Gap of a frustration-free condensate with 5 modes

N bosons with annihilators a, b, c, d, e have the Hamiltonian H/N, where H = B₁†B₁ + 2B₂†B₂ + B₃†B₃ + B₄†B₄ + 2B₅†B₅ + B₆†B₆ and
B₁ = ac − 2b²
B₂ = 2ad − bc
B₃ = ae − bd
B₄ = 4bd − c²
B₅ = 2be − cd
B₆ = ce − 2d²
Bound the least nonzero level Δ as N → ∞.

All bounds are rounded outwards (lower ones down, upper ones up). The percentage width comes from the printed bounds.

H is a sum of positive terms hᵢⱼ, one for each pair of particles. On monomials in the creation operators it acts by differentiation, and is an integer matrix. It conserves n(b) + 2n(c) + 3n(d) + 4n(e). Two particles: H = [[1,−4], [−2,8]] on ac,b²; H = [[8,−4], [−4,2]] on ad,bc; H = [[1,−1,0], [−1,17,−8], [0,−4,2]] on ae,bd,c²; H = [[8,−4], [−4,2]] on be,cd; H = [[1,−4], [−2,8]] on ce,d²; and H = 0 on any other pair. So a pair term has norm at most 18.945.

Upper bounds. A condensate φ on which every B vanishes has zero energy. Move one boson to an eigenvector of the weighted sum of ∇B∇Bᵀ/|φ|². That state is an eigenstate of H/N up to an error of order 1/√N, so each nonzero eigenvalue x is at least Δ. For example, by amplitudes a:b:c:d:e,
1:0:0:0:0 has [[0,0,0,0,0], [0,0,0,0,0], [0,0,1,0,0], [0,0,0,8,0], [0,0,0,0,1]], x²(x − 1)²(x − 8) = 0, so Δ ≤ 1.
0:0:0:0:1 has [[1,0,0,0,0], [0,8,0,0,0], [0,0,1,0,0], [0,0,0,0,0], [0,0,0,0,0]], x²(x − 1)²(x − 8) = 0, so Δ ≤ 1.
16:8:8:2:1 has [[97,−322,64,248,16], [−322,1228,−520,−272,32], [64,−520,649,−1000,−56], [248,−272,−1000,3328,−448], [16,32,−56,−448,832]]/389, so Δ ≤ 2.073.
1:1:2:1:1 has [[13,−17,−2,7,1], [−17,49,−20,1,7], [−2,−20,22,−20,−2], [7,1,−20,49,−17], [1,7,−2,−17,13]]/8, x²(2x − 15)(4x² − 43x + 75) = 0, so Δ ≤ (43 − √649)/8 ≤ 2.191.
1:2:8:8:16 has [[832,−448,−56,32,16], [−448,3328,−1000,−272,248], [−56,−1000,649,−520,64], [32,−272,−520,1228,−322], [16,248,64,−322,97]]/389, so Δ ≤ 2.073.

Lower bounds. H² sums products of pair terms that coincide (≥ 0), share one particle (T) or are disjoint (R ≥ 0). If T + tR ≥ κH for n particles and some fixed t, averaging over the n-subsets of N particles gives T + tR(n − 3)/(N − 3) ≥ κH(N − 2)/(n − 2). For large N the left side is at most H², so Δ ≥ κ/(n − 2). For n = 3, κ is the least generalized eigenvalue away from the zero mode. On the classes of connected states on which H acts, leaving out repeated spectra:
a²c,ab²: H = [[2,−4], [−4,8]], T = [[2,−4], [−4,8]], κ = 1
a²d,abc,b³: H = [[16,−4,0], [−8,3,−12], [0,−2,24]], T = [[128,−36,48], [−72,36,−216], [16,−36,384]], κ² − 24κ + 126 = 0, κ = 12 − 3√2
a²e,abd,ac²,b²c: H = [[2,−1,0,0], [−2,25,−8,−8], [0,−4,4,−4], [0,−4,−4,12]], T = [[2,−9,0,8], [−18,289,−48,−184], [0,−24,10,4], [8,−92,4,80]], 4κ³ − 63κ² + 141κ − 58 = 0, κ = 0.5348
abe,acd,b²d,bc²: H = [[9,−4,−2,0], [−4,11,−4,−8], [−1,−2,42,−8], [0,−4,−8,6]], T = [[17,−36,−50,40], [−36,68,−104,−24], [−25,−52,1122,−216], [20,−12,−216,56]], 105κ³ − 3361κ² + 14240κ + 16288 = 0, κ = −0.9326
ace,ad²,b²e,bcd,c³: H = [[3,−4,−4,−1,0], [−2,24,0,−4,0], [−2,0,24,−4,0], [−1,−8,−8,21,−24], [0,0,0,−4,6]], T = [[6,−64,−64,26,0], [−32,384,40,−138,96], [−32,40,384,−138,96], [26,−276,−276,240,−192], [0,32,32,−32,24]], (3κ − 43)(7κ³ − 141κ² − 126κ + 1544) = 0, κ = −3.462
That proves nothing.
For n = 4, t = 1, κ is the least generalized eigenvalue away from the zero mode. On the worst classes of connected states on which H acts, leaving out repeated spectra:
a²be,a²cd,ab²d,abc²,b³c: H = [[10,−4,−2,0,0], [−4,20,−4,−8,0], [−2,−4,50,−8,−12], [0,−8,−8,8,−12], [0,0,−4,−4,30]], T + R = [[36,−72,−68,40,24], [−72,298,−172,−112,144], [−68,−172,1836,−232,−744], [40,−112,−232,146,−252], [8,48,−248,−84,720]], 336κ⁴ − 25046κ³ + 580665κ² − 4478630κ + 4764344 = 0, κ = 1.258
a²ce,a²d²,ab²e,abcd,ac³,b³d,b²c²: H = [[5,−4,−4,−1,0,0,0], [−2,40,0,−4,0,0,0], [−4,0,25,−4,0,−3,0], [−2,−16,−8,30,−24,−12,−16], [0,0,0,−4,9,0,−4], [0,0,−1,−2,0,75,−8], [0,0,0,−4,−6,−12,18]], T + R = [[20,−128,−76,15,0,24,16], [−64,1280,40,−238,96,48,64], [−76,80,442,−170,96,−198,80], [30,−952,−340,731,−384,−936,−416], [0,64,32,−64,66,96,−8], [8,32,−66,−156,96,4566,−560], [8,64,40,−104,−12,−840,320]], κ = −1.062
a²de,abce,abd²,ac²d,b³e,b²cd,bc³: H = [[18,−4,−2,0,0,0,0], [−8,13,−4,−8,−12,−2,0], [−2,−2,58,−8,0,−8,0], [0,−4,−8,16,0,−4,−12], [0,−2,0,0,48,−4,0], [0,−1,−8,−4,−12,48,−24], [0,0,0,−4,0,−8,12]], T + R = [[196,−80,−100,40,48,24,0], [−160,147,−152,−112,−600,26,120], [−100,−76,2628,−392,120,−732,288], [40,−56,−392,242,96,−52,−120], [16,−100,40,32,1920,−340,96], [24,13,−732,−52,−1020,1850,−936], [0,20,96,−40,96,−312,216]], κ = 0.1527
the 8 states connected to a²e²: κ = −3.148
That proves nothing.

Lower bounds on Δ as n grows. Knabe's version uses only the n-particle gap ε and the pair term's norm, and the other columns are κ/(n − 2):
n | largest matrix | gap ε of H ≥ | Knabe (ε − 18.945)/(n − 2) | t = 0 | t = 1 | t = 100 | seconds
3 | 5 | 2.013 | none | fails (≈ −3.5) | fails (≈ −3.5) | fails (≈ −3.5) | 0.03
4 | 8 | 2.986 | none | fails (≈ −1.7) | fails (≈ −1.6) | fails (≈ −0.12) | 0.04
5 | 12 | 3.967 | none | fails (≈ −0.72) | fails (≈ −0.40) | 0.795 | 0.09
7 | 24 | 5.941 | none | 0.167 | 0.708 | 0.853 | 0.2
10 | 55 | 8.918 | none | 0.531 | 0.890 | 0.895 | 0.5
15 | 150 | 13.89 | none | 0.757 | 0.926 | 0.928 | 2

So 0.928 ≤ Δ ≤ 1, a width of 7.2% of the upper bound. A worst state (uncertified) at n = 15, t = 100 has mean composition 93:<1:≈0:≈0:7%, against 100:0:0:0:0% for the nearest tied best condensate above.